Order of two Bloch levels at Y in a rectangular lattice with plane group p2mg

A particle in the infinite continuum has H = −∇² + V, with

V = 0.3 C₁ − 0.2 C₂
C₁ = cos y
C₂ = sin x sin 2y

The coordinates are the phases bᵢ·r of the cell's reciprocal basis, so ∇² = ∂x² + 0.5∂y², with energies in units of ħ²b₁²/2m. Reciprocal vectors G = (h, j) have integer entries, and |G|² = h² + 0.5j².

At Bloch vector k = (0, 1/2), sector A is even under (x, y) → (−x + π, y) and (−x, −y). Sector B is even under (−x + π, y), and odd under (x + π, −y). Bound their lowest levels, E_A and E_B, and Δ = E_B − E_A.

Bounds are rounded outwards (lower ones down, upper ones up). Percentages and bounds on Δ come from the printed numbers.

Term by term V ≥ −(0.3×1 + 0.2×1) = −0.5, and subdividing the cell proves V ≥ v = −0.435.

Sector A has symmetrized waves of kinetic energy 0.125, 1.125, 1.125, …, of which seven are needed.

function | kinetic energy t | mean square
f₁ = cos(y/2) | 0.125 | 1/2
f₂ = sin x sin(y/2) | 1.125 | 1/4
f₃ = cos(3y/2) | 1.125 | 1/2
f₄ = sin x sin(3y/2) | 2.125 | 1/4
f₅ = cos(5y/2) | 3.125 | 1/2
f₆ = sin x sin(5y/2) | 4.125 | 1/4
f₇ = sin x sin(7y/2) | 7.125 | 1/4

C₁f₁ = (1/2) f₁ + (1/2) f₃
C₂f₁ = (1/2) f₄ + (1/2) f₆
Vf₁ = 0.15 f₁ + 0.15 f₃ − 0.1 f₄ − 0.1 f₆
C₁f₃ = (1/2) f₁ + (1/2) f₅
C₂f₃ = (1/2) f₂ + (1/2) f₇
Vf₃ = 0.15 f₁ − 0.1 f₂ + 0.15 f₅ − 0.1 f₇

So f₁ has energy θ = 0.125 + 0.15 = 0.275, and squared couplings (after normalization) w₃ = 0.15² = 0.0225, w₄ = 0.1²/2 = 0.005 and w₆ = 0.1²/2 = 0.005. Orthogonal to f₁ and f₃, H ≥ t + v ≥ 1.125 − 0.435 = 0.69. So E = 0.2439 is a lower bound if the Schur complement of H − E on f₁ and f₃ is nonnegative. Each other function lowers that by at most the product of its couplings over t + v − E, which leaves 1/2 × [[a, b], [b, c]], with
a = 0.0311 − 0.005/1.4461 − 0.005/3.4461 ≥ 0.02619
c = 0.8811 − 0.005/0.4461 − 0.0225/2.4461 − 0.005/6.4461 ≥ 0.85991
b = 0.15
As a > 0 and ac ≥ b², E_A ≥ 0.2439. From above, f₁ + u f₃ has energy (0.275 + 0.3 u + 1.125 u²)/(1 + u²), and u = −0.17 gives E_A ≤ 0.2494.

Sector B starts at t = 0.125, 1.125, 1.125, …, of which seven are needed.

function | t | mean square
g₁ = sin(y/2) | 0.125 | 1/2
g₂ = sin x cos(y/2) | 1.125 | 1/4
g₃ = sin(3y/2) | 1.125 | 1/2
g₄ = sin x cos(3y/2) | 2.125 | 1/4
g₅ = sin(5y/2) | 3.125 | 1/2
g₆ = sin x cos(5y/2) | 4.125 | 1/4
g₇ = sin x cos(7y/2) | 7.125 | 1/4

C₁g₁ = −(1/2) g₁ + (1/2) g₃
C₂g₁ = (1/2) g₄ − (1/2) g₆
Vg₁ = −0.15 g₁ + 0.15 g₃ − 0.1 g₄ + 0.1 g₆
C₁g₃ = (1/2) g₁ + (1/2) g₅
C₂g₃ = (1/2) g₂ − (1/2) g₇
Vg₃ = 0.15 g₁ − 0.1 g₂ + 0.15 g₅ + 0.1 g₇

Here θ = 0.125 − 0.15 = −0.025, and w₃ = 0.15² = 0.0225, w₄ = 0.1²/2 = 0.005 and w₆ = 0.1²/2 = 0.005. Keeping g₁ and g₃, with E = −0.0487 below 1.125 − 0.435:
a = 0.0237 − 0.005/1.7387 − 0.005/3.7387 ≥ 0.01948
c = 1.1737 − 0.005/0.7387 − 0.0225/2.7387 − 0.005/6.7387 ≥ 1.15797
b = 0.15
As a > 0 and ac ≥ b², E_B ≥ −0.0487. From above, g₁ + u g₃ has energy (−0.025 + 0.3 u + 1.125 u²)/(1 + u²), and u = −0.13 gives E_B ≤ −0.0442.

So far −0.2981 ≤ Δ ≤ −0.2881, which already puts B lower. Now let P project on a sector's n functions of least kinetic energy, listed above or not. Ritz's upper bound ignores the rest. Schur's lower bound keeps the couplings to them, but lowers V to −0.435 among them. Aronszajn's lowers W = V + 0.435 ≥ 0 to WP(PWP)⁻¹PW, and also bounds the second level, which Temple's inequality needs.

sector | n | Ritz (upper) | Schur | Aronszajn | Temple | (upper − best lower)/splitting | time
A | 1 | 0.275 | 0.222 | 0.226 | 0.196 | 17% | 3 ms
A | 3 | 0.2492 | 0.2436 | 0.2440 | 0.2328 | 1.8% | 3 ms
A | 7 | 0.244980 | 0.244941 | 0.244942 | 0.244628 | 0.013% | 3 ms
A | 16 | 0.24494392 | 0.24494386 | 0.24494386 | 0.24494291 | 2.0×10⁻⁵% | 3 ms
B | 1 | −0.025 | −0.060 | −0.056 | −0.071 | 11% | 2 ms
B | 3 | −0.0443 | −0.0487 | −0.0486 | −0.0534 | 1.5% | 2 ms
B | 7 | −0.048115 | −0.048138 | −0.048138 | −0.048244 | 0.0078% | 3 ms
B | 16 | −0.04813620 | −0.04813627 | −0.04813627 | −0.04813698 | 2.4×10⁻⁵% | 3 ms

Hence −0.29308019 ≤ Δ ≤ −0.29308006, and B is lower. Among all the levels at this k (uncertified), E_A is band 2 and E_B is band 1.

First-order perturbation theory gives Δ = −0.3. Second order gives 0.275 − 0.0225/1 − 0.005/2 − 0.005/4 ≈ 0.2488 for A, which is provably too high, by about 1.3% of |Δ|. For B it gives −0.025 − 0.0225/1 − 0.005/2 − 0.005/4 ≈ −0.0513, which is provably too low, by about 1.1% of |Δ|.

Against E_B ≈ −0.04813626 (from a more precise calculation), at n = 7 the Ritz value, −0.04811587, is 0.00002039 too high and the Schur bound, −0.04813752, is 0.00000126 too low. The omitted part of the state has mean kinetic energy 7.2 and mean potential −0.02 (uncertified), where the bound assumes −0.435. Giving every omitted function the least of their kinetic energies, 5.125, makes the Schur bound −0.04814695, which multiplies its error by 8.5. Using the floor −0.5 instead makes the Schur bound −0.04813773, which multiplies its error by 1.2.